Ground-state bootstrap of an anharmonic well in a magnetic field

A spinless particle of unit mass and charge moves in ℝ³, with ħ = 1, in a uniform field B = 2 along z. H = ½(p − A)² + V, with A = ½B(−y, x, 0) and
  V = 3(x² + y² + z²) + 0.5(x² + y² + z²)² + 0.5(x²y² + x²z² + y²z²).
Bound the ground energy E₀ on both sides.

Bounds, including those on trial energies, are rounded outwards (lower ones down, upper ones up). Widths, growth factors and percentages come from the printed numbers, and keep two significant digits.

Expanded,
  H = 0.5p_x² + 0.5p_y² + 0.5p_z² − xp_y + yp_x + 0.5x⁴ + 1.5x²y² + 1.5x²z² + 0.5y⁴ + 1.5y²z² + 0.5z⁴ + 3.5x² + 3.5y² + 3z².
Means are averaged over the symmetries z → −z; (x, y) → (−x, −y); y → −y with complex conjugation; (x, y) → (y, −x). The equations of motion are
  i[H, x] = p_x + y
  i[H, y] = p_y − x
  i[H, z] = p_z
  i[H, p_x] = p_y − 2x³ − 3xy² − 3xz² − 7x
  i[H, p_y] = −p_x − 3x²y − 2y³ − 3yz² − 7y
  i[H, p_z] = −3x²z − 3y²z − 2z³ − 6z
and stationarity gives
  O = xp_x: ⟨p_x²⟩ + ⟨xp_y⟩ + ⟨yp_x⟩ − 2⟨x⁴⟩ − 3⟨x²y²⟩ − 3⟨x²z²⟩ − 7⟨x²⟩ = 0
  O = yp_y: ⟨p_y²⟩ − ⟨xp_y⟩ − ⟨yp_x⟩ − 3⟨x²y²⟩ − 2⟨y⁴⟩ − 3⟨y²z²⟩ − 7⟨y²⟩ = 0
  O = zp_z: ⟨p_z²⟩ − 3⟨x²z²⟩ − 3⟨y²z²⟩ − 2⟨z⁴⟩ − 6⟨z²⟩ = 0
No operator lowers the ground energy, so ⟨O†[H, O]⟩ ≥ 0:
  O = x − iy: −⟨xp_y⟩ + ⟨yp_x⟩ + ⟨x²⟩ + ⟨y²⟩ + 1 ≥ 0
  O = p_x + ip_y: −⟨p_x²⟩ − ⟨p_y²⟩ + 2⟨x³p_y⟩ − 3⟨x²yp_x⟩ + 3⟨xy²p_y⟩ + 3⟨xz²p_y⟩ − 2⟨y³p_x⟩ − 3⟨yz²p_x⟩ + 7⟨xp_y⟩ − 7⟨yp_x⟩ + 4.5⟨x²⟩ + 4.5⟨y²⟩ + 3⟨z²⟩ + 7 ≥ 0
  O = p_x − ip_y: ⟨p_x²⟩ + ⟨p_y²⟩ − 2⟨x³p_y⟩ + 3⟨x²yp_x⟩ − 3⟨xy²p_y⟩ − 3⟨xz²p_y⟩ + 2⟨y³p_x⟩ + 3⟨yz²p_x⟩ − 7⟨xp_y⟩ + 7⟨yp_x⟩ + 4.5⟨x²⟩ + 4.5⟨y²⟩ + 3⟨z²⟩ + 7 ≥ 0
  O = p_x − ix: −⟨p_x²⟩ + ⟨xp_y⟩ − ⟨yp_x⟩ − 2⟨x⁴⟩ − 3⟨x²y²⟩ − 3⟨x²z²⟩ − 4⟨x²⟩ + 1.5⟨y²⟩ + 1.5⟨z²⟩ + 4 ≥ 0
  O = p_z − iz: −⟨p_z²⟩ − 3⟨x²z²⟩ − 3⟨y²z²⟩ − 2⟨z⁴⟩ + 1.5⟨x²⟩ + 1.5⟨y²⟩ − 3⟨z²⟩ + 3.5 ≥ 0
Products of x and p are Weyl-ordered.

The lowest Landau level and V ≥ 0 give E₀ ≥ 1. With mixed moments, H equals 4 + 0.5304x²y² + 0.5293x²z² + 0.5293y²z² + Σ v†Gv, where the positive pivots of G's Gaussian elimination show that it is a sum of squares:
  v = (z², y², x², 1), G = [0.5, 0.48535, 0.48535, −0.2655; 0.48535, 0.5, 0.4848, −0.265; 0.48535, 0.4848, 0.5, −0.265; −0.2655, −0.265, −0.265, 0.163], pivots ≈ 0.50, 0.029, 0.022, 0.020
    v†Gv = 0.5x⁴ + 0.9696x²y² + 0.9707x²z² + 0.5y⁴ + 0.9707y²z² + 0.5z⁴ − 0.53x² − 0.53y² − 0.531z² + 0.163
  v = (p_y, ip_x, iy, x), G = [0.5, −0.1761, −1.418, −0.5; −0.1761, 0.5, 0.5, 1.418; −1.418, 0.5, 4.03, 1.419; −0.5, 1.418, 1.419, 4.03], pivots ≈ 0.50, 0.44, 0.0086, 0.0085
    v†Gv = 0.5p_x² + 0.5p_y² − xp_y + yp_x + 4.03x² + 4.03y² − 2.836
  v = (ip_z, z), G = [0.5, 1.327; 1.327, 3.531], pivots ≈ 0.50, 0.0091
    v†Gv = 0.5p_z² + 3.531z² − 1.327
So E₀ ≥ 4.

By themselves, squares O†O with O above weight 2 add nothing, since their leading terms can't cancel. They count in the rows that impose both ⟨O†O⟩ ≥ 0 and ⟨O†[H, O]⟩ ≥ 0. The weights are 1 for x, y and z and 2 for each momentum. The table has the least and greatest ⟨H⟩ that the constraints allow, for all O up to a weight, from exactly checked semidefinite duals. The width between them is relative to E₀ − min V ≈ 4.16.

constraints | free moments | lower | upper | width | seconds
squares only | 9 | 4.02 | none | — | 0.04
both, weight 2 | 9 | 4.02 | 4.33 | 0.075 | 0.08
both, weight 3 | 22 | 4.16137 | 4.1656 | 0.0010 | 0.2
both, weight 4 | 44 | 4.16149749 | 4.1615045 | 1.7×10⁻⁶ | 0.9

A trial state with 24 oscillator states a mode gives E₀ ≤ 4.16149765. With constraints left out at weight 3, each bound's distance from the opposite end of the best interval, [4.16149749, 4.16149765], grows by the factor in brackets:

restriction | lower | upper
momenta appear in no product | 4.1599 (×13) | 4.31 (×36)
no O above weight 2 mixes variables | 4.116 (×360) | 4.216 (×13)
⟨O†[H, O]⟩ ≥ 0 only to weight 2, stationarity kept | 4.02 (×1100) | 4.33 (×41)
⟨O†O⟩ only to weight 2 | 4.02 (×1100) | 4.33 (×41)

With ⟨H⟩ at most the trial state's energy, the constraints bound other means, beside uncertified values.

mean of | certified at weight 3 | an optimum with squares only
L = xp_y − yp_x | [−0.00003, 0.00010] | 0 within 10⁻⁴
x² + y² | [0.33362, 0.33380] | 0.35
(x² + y²)² | [0.21847, 0.21938] | 0.19

The trial states (x + iy)ᵐ exp(−(x² + y²)/4v − z²/0.72) have energies
  m = 0: 0.25/v + 57737/45000 + 7.54v + 4.5v² ≤ 4.1655 at v = 0.17
  m = 1: 0.5/v + 12737/45000 + 15.08v + 13.5v² ≤ 6.167 at v = 0.16
At B = 0, weight 3 and a trial state put the ground energy in [3.98995, 3.99011], so the diamagnetic shift is in [0.171387, 0.171548]. Keeping the zero-field state adds B²⟨x² + y²⟩/8 ≈ 0.17618, which is 2.7% above the shift's upper bound. In other fields, at weight 3:

B | E₀ | ⟨xp_y − yp_x⟩
1 | [4.0336, 4.0384] | [−0.0005, 0.0007]
3 | [4.3635, 4.3671] | [−0.0003, 0.0007]
4 | [4.6278, 4.6308] | [−0.0002, 0.0007]